Eight impenetrable particles of unequal masses

Point particles of masses 2, 2, 4, 3, 3, 6, 6 and 6 keep that order in a hard box of length 1. H = −Σ(1/mᵢ)∂ᵢ², and ψ vanishes at every contact, so this is a billiard in an 8-simplex. Bound its ground energy E, in units of π².

Bounds are rounded outwards (lower ones down, upper ones up). Percentages come from the printed bounds.

Equal masses m are free fermions with E = 204/m, and adding mass lowers E, so 34 ≤ E ≤ 102.

Let s₀, …, s₈ be the gaps. Their product φ is positive, and its local energy Hφ/φ, whose minimum is a lower bound (Barta), is 1/(s₀s₁) + 1/(s₁s₂) + 1/(2s₂s₃) + 2/(3s₃s₄) + 2/(3s₄s₅) + 1/(3s₅s₆) + 1/(3s₆s₇) + 1/(3s₇s₈). Apply AM–GM with the weights (8, 6, 4, 5, 6, 4, 4, 6)/43. The resulting monomial is least at s = (8, 14, 10, 9, 11, 10, 8, 10, 6)/86, so π²E ≥ 8×43³/(6⁶·8¹⁶·9⁹·10³⁰·11¹¹·12⁶·14¹⁴·15⁵·16¹²·18⁶·24⁸·36⁶)^(1/43), or E ≥ 35.90.

Dropping the kinetic energy of every (k + 1)-th particle turns it into a wall that may stand anywhere. A block between walls costs e/length², and by Hölder the blocks together cost at least (Σ∛e)³. Unequal blocks are triangles and tetrahedra, certified by finite elements. Their e and all cube roots are rounded down.

k | frozen particles | blocks' masses and e | cost
1 | 1, 3, 5, 7 | (2) 1/2; (3) 1/3; (6) 1/6; (6) 1/6 | (0.793 + 0.693 + 0.550 + 0.550)³ ≥ 17.29
1 | 2, 4, 6, 8 | (2) 1/2; (4) 1/4; (3) 1/3; (6) 1/6 | (0.793 + 0.629 + 0.693 + 0.550)³ ≥ 18.92
2 | 1, 4, 7 | (2, 4) 1.821; (3, 6) 1.214; (6) 1/6 | (1.221 + 1.066 + 0.550)³ ≥ 22.83
2 | 2, 5, 8 | (2) 1/2; (4, 3) 1.450; (6, 6) 5/6 | (0.793 + 1.131 + 0.941)³ ≥ 23.51
2 | 3, 6 | (2, 2) 5/2; (3, 3) 5/3; (6, 6) 5/6 | (1.357 + 1.185 + 0.941)³ ≥ 42.25
3 | 1, 5 | (2, 4, 3) 5.043; (6, 6, 6) 7/3 | (1.714 + 1.326)³ ≥ 28.09
3 | 2, 6 | (2) 1/2; (4, 3, 3) 4.237; (6, 6) 5/6 | (0.793 + 1.618 + 0.941)³ ≥ 37.66
3 | 3, 7 | (2, 2) 5/2; (3, 3, 6) 3.752; (6) 1/6 | (1.357 + 1.553 + 0.550)³ ≥ 41.42
3 | 4, 8 | (2, 2, 4) 5.629; (3, 6, 6) 3.054 | (1.778 + 1.450)³ ≥ 33.63

Each particle moves in k of its k + 1 rows, so E ≥ 17.29 + 18.92 ≥ 36.21, E ≥ (22.83 + 23.51 + 42.25)/2 ≥ 44.29 and E ≥ (28.09 + 37.66 + 41.42 + 33.63)/3 ≥ 46.93. From above, try Πsᵃ, with a power a for each gap.

gap | adjacent Σ1/m | a | Σ(1/m)/(2a − 1) | mean s
s₀ | 1/2 | 3/2 | 1/4 | 4/35 = 0.114
s₁ | 1/2 + 1/2 = 1 | 7/4 | 2/5 | 4.5/35 = 0.129
s₂ | 1/2 + 1/4 = 3/4 | 7/4 | 3/10 | 4.5/35 = 0.129
s₃ | 1/4 + 1/3 = 7/12 | 3/2 | 7/24 | 4/35 = 0.114
s₄ | 1/3 + 1/3 = 2/3 | 3/2 | 1/3 | 4/35 = 0.114
s₅ | 1/3 + 1/6 = 1/2 | 3/2 | 1/4 | 4/35 = 0.114
s₆ | 1/6 + 1/6 = 1/3 | 5/4 | 2/9 | 3.5/35 = 0.100
s₇ | 1/6 + 1/6 = 1/3 | 5/4 | 2/9 | 3.5/35 = 0.100
s₈ | 1/6 | 1 | 1/6 | 3/35 = 0.086

With Σ(2a + 1) = 35 and the fourth column's sum, Dirichlet's integral gives π²E ≤ 34×33×(877/360)/4. A polynomial factor improves on it:

degree | terms | E ≤ | excess over 46.93 | time
0 | 1 | 69.24 | 48% | 7 ms
1 | 9 | 68.63 | 46% | 8 ms
2 | 45 | 63.55 | 35% | 10 ms
3 | 165 | 62.15 | 32% | 50 ms

So 46.93 ≤ E ≤ 62.15, where the lower bound is that of k = 3. The last trial state has the mean gaps (0.111, 0.139, 0.129, 0.118, 0.122, 0.111, 0.096, 0.096, 0.078).